A one-dimensional cluster ABCD with contact forces

The real line holds one particle A of mass 1, one particle B of mass 2, one particle C of mass 1 and one particle D of mass 4. H = Σpᵢ²/2mᵢ + Σgᵢⱼδ(xᵢ − xⱼ) over six pairs (ħ = 1), where g(AB) = −2, g(AC) = 1, g(AD) = −2, g(BC) = −3, g(BD) = −1 and g(CD) = −2. Is ABCD stable, and where is the bottom E of its spectrum?

Decimal bounds, including those on the margin of stability, are rounded outwards (lower ones down, upper ones up). Percentages come from the printed bounds.

A pair of reduced mass μ has the cusp exp(−κ|x|), with κ = −μg: κ(AB) = 2 × 2/3 = 4/3, κ(AC) = −1 × 1/2 = −1/2, κ(AD) = 2 × 4/5 = 8/5, κ(BC) = 3 × 2/3 = 2, κ(BD) = 1 × 4/3 = 4/3 and κ(CD) = 2 × 4/5 = 8/5. So AB is bound at −½ × 4/3 × 2 = −4/3, AD is bound at −½ × 8/5 × 2 = −8/5, BC is bound at −½ × 2 × 3 = −3, BD is bound at −½ × 4/3 × 1 = −2/3 and CD is bound at −½ × 8/5 × 2 = −8/5.

Hall–Post: the internal kinetic energy is the sum of the pairs' relative ones with weights (mᵢ + mⱼ)/8, and each weight divides that pair's energy. Dropping the AC repulsion leaves E ≥ −(4/3)/(3/8) − (8/5)/(5/8) − 3/(3/8) − (2/3)/(3/4) − (8/5)/(5/8) = −3952/225 ≥ −17.5645.

Barta: E is at least the least Hψ/ψ of any positive ψ. The product ψ of the six cusps cancels every δ, and decays in each gap at the rate a = Σκ of the pairs spanning it. With vᵢ = −∂ᵢ ln ψ/mᵢ, the twelve orderings up to reflection have
ordering | a | v | Hψ/ψ = −Σ½mv² | probability, rounded to sum to 1
ABCD | 73/30, 133/30, 68/15 | −73/30, −1, −1/10, 17/15 | −5881/900 | 0.0949
ABDC | 73/30, 133/30, 31/10 | −73/30, −1, 1/3, 31/10 | −8089/900 | 0.1388
ACBD | 73/30, 98/15, 68/15 | −73/30, −41/10, 1, 17/15 | −13441/900 | 0.0644
ACDB | 73/30, 98/15, 14/3 | −73/30, −41/10, 7/15, 7/3 | −15521/900 | 0.0626
ADBC | 73/30, 113/30, 31/10 | −73/30, −1/3, 1/3, 31/10 | −7289/900 | 0.1634
ADCB | 73/30, 113/30, 14/3 | −73/30, −1/3, −9/10, 7/3 | −8129/900 | 0.1085
BACD | 14/3, 133/30, 68/15 | −7/3, 7/30, −1/10, 17/15 | −7241/900 | 0.0495
BADC | 14/3, 133/30, 31/10 | −7/3, 7/30, 1/3, 31/10 | −9449/900 | 0.0724
BCAD | 14/3, 113/30, 68/15 | −7/3, 9/10, −23/30, 17/15 | −7841/900 | 0.0582
BDAC | 14/3, 98/15, 31/10 | −7/3, −7/15, 103/30, 31/10 | −14921/900 | 0.0491
CABD | 31/10, 98/15, 68/15 | −31/10, −103/30, 1, 17/15 | −12841/900 | 0.0505
CBAD | 31/10, 113/30, 68/15 | −31/10, −1/3, −23/30, 17/15 | −7001/900 | 0.0877
The least value, in ACDB, proves E ≥ −15521/900 ≥ −17.2456. The probabilities go as 1/Πa, and averaging with their unrounded values gives E ≤ −10.0945.

The v need not be a gradient. Squaring ∂ᵢ + mᵢvᵢ proves E ≥ −max Σ½mv² whenever the separation speeds of two neighbours, before and after their exchange, add up to at least −2g: 4 for AB, −2 for AC, 4 for AD, 6 for BC, 2 for BD and 4 for CD. The optimum rounds to this, with v reversed and negated in mirror images.
ordering | v | Σ½mv²
ABCD | −2.81, −1.58, 0.37, 1.4 | 10.4329
ABDC | −2.8, −0.92, 0.34, 3.31 | 10.47565
ACBD | −1.92, −3.48, 0.57, 1.06 | 10.4705
ACDB | −1.78, −3.25, 0.33, 1.84 | 10.46885
ADBC | −2.68, −0.4, 0.34, 3.59 | 10.47085
ADCB | −2.5, −0.61, −0.19, 2.56 | 10.44085
BACD | −2.62, 0.15, −0.3, 1.34 | 10.51185
BADC | −2.38, −0.26, 0.54, 2.9 | 10.4864
BCAD | −2.55, 0.73, −0.82, 1.29 | 10.43335
BDAC | −1.86, −0.36, 2.84, 2.31 | 10.41965
CABD | −2.56, −3, 0.59, 1.09 | 10.5011
CBAD | −3.5, −0.78, −0.37, 1.35 | 10.44685
In ADBC, for instance, AD has 2.28 + 1.72 = 4 with DABC, DB has 0.74 + 1.26 = 2 with ABDC and BC has 3.25 + 2.75 = 6 with ADCB. Hence E ≥ −10.51185.

For an upper bound, let the rate in a gap depend freely on the two groups that it separates: a = 2.5 for A–BCD, 4.7 for B–ACD, 3.2 for C–ABD, 4.8 for D–ABC, 4.9 for AB–CD, 6 for AC–BD and 4.3 for AD–BC.
ordering | probability | v | Σ½mv² | contacts Σga
ABCD | 0.0898 | −2.5, −1.2, 0.1, 1.2 | 7.450 | −5 − 14.7 − 9.6 = −29.3
ABDC | 0.1347 | −2.5, −1.2, 0.425, 3.2 | 10.05 | −5 − 4.9 − 6.4 = −16.3
ACBD | 0.0733 | −2.5, −3.5, 0.6, 1.2 | 12.49 | 2.5 − 18 − 4.8 = −20.3
ACDB | 0.0749 | −2.5, −3.5, 0.325, 2.35 | 14.98 | 2.5 − 12 − 4.7 = −14.2
ADBC | 0.1534 | −2.5, −0.45, 0.55, 3.2 | 8.953 | −5 − 4.3 − 9.6 = −18.9
ADCB | 0.1045 | −2.5, −0.45, −0.4, 2.35 | 9.133 | −5 − 8.6 − 14.1 = −27.7
BACD | 0.0477 | −2.35, −0.2, 0.1, 1.2 | 8.428 | −9.4 + 4.9 − 9.6 = −14.1
BADC | 0.0716 | −2.35, −0.2, 0.425, 3.2 | 11.02 | −9.4 − 9.8 − 6.4 = −25.6
BCAD | 0.0544 | −2.35, 0.4, −0.5, 1.2 | 8.608 | −14.1 + 4.3 − 9.6 = −19.4
BDAC | 0.0585 | −2.35, −0.325, 2.8, 3.2 | 14.77 | −4.7 − 12 + 3.2 = −13.5
CABD | 0.0573 | −3.2, −2.8, 0.6, 1.2 | 12.28 | 3.2 − 12 − 4.8 = −13.6
CBAD | 0.0799 | −3.2, −0.55, −0.5, 1.2 | 8.428 | −9.6 − 8.6 − 9.6 = −27.8
The unrounded entries give E ≤ −10.2350, and sums of 3, 8 and 24 such functions give −10.2515, −10.3037 and −10.3247 (1.3 s).

Against E ≤ −10.3247, relative gaps are 70% for Hall–Post, 67% for Barta and 1.3% for the unrounded v, whose bound is −10.4629 (30 ms). Dropping the AC repulsion lowers that to −11.716. Uncertified, the optimum's multipliers (and the trial state) give probability 0.141 (0.146) to ADBC, 0.130 (0.131) to ABDC and 0.099 (0.106) to ADCB, the trial state's three likeliest orderings, while ⟨δ⟩ is 1.86 (1.83) for AB, 1.09 (1.16) for AC, 2.02 (2.01) for AD, 2.41 (2.38) for BC, 2.48 (2.53) for BD and 2.27 (2.23) for CD.

The same bound on the fragments gives thresholds of at least −7.0198 for A + BCD, at least −4.8872 for C + ABD, −23/5 for AD + BC, at least −3.8046 for D + ABC, −44/15 for AB + CD, at least −2.6142 for B + ACD and −2/3 for AC + BD. So ABCD is stable, by at least 3.3049, or about 32% of |E|.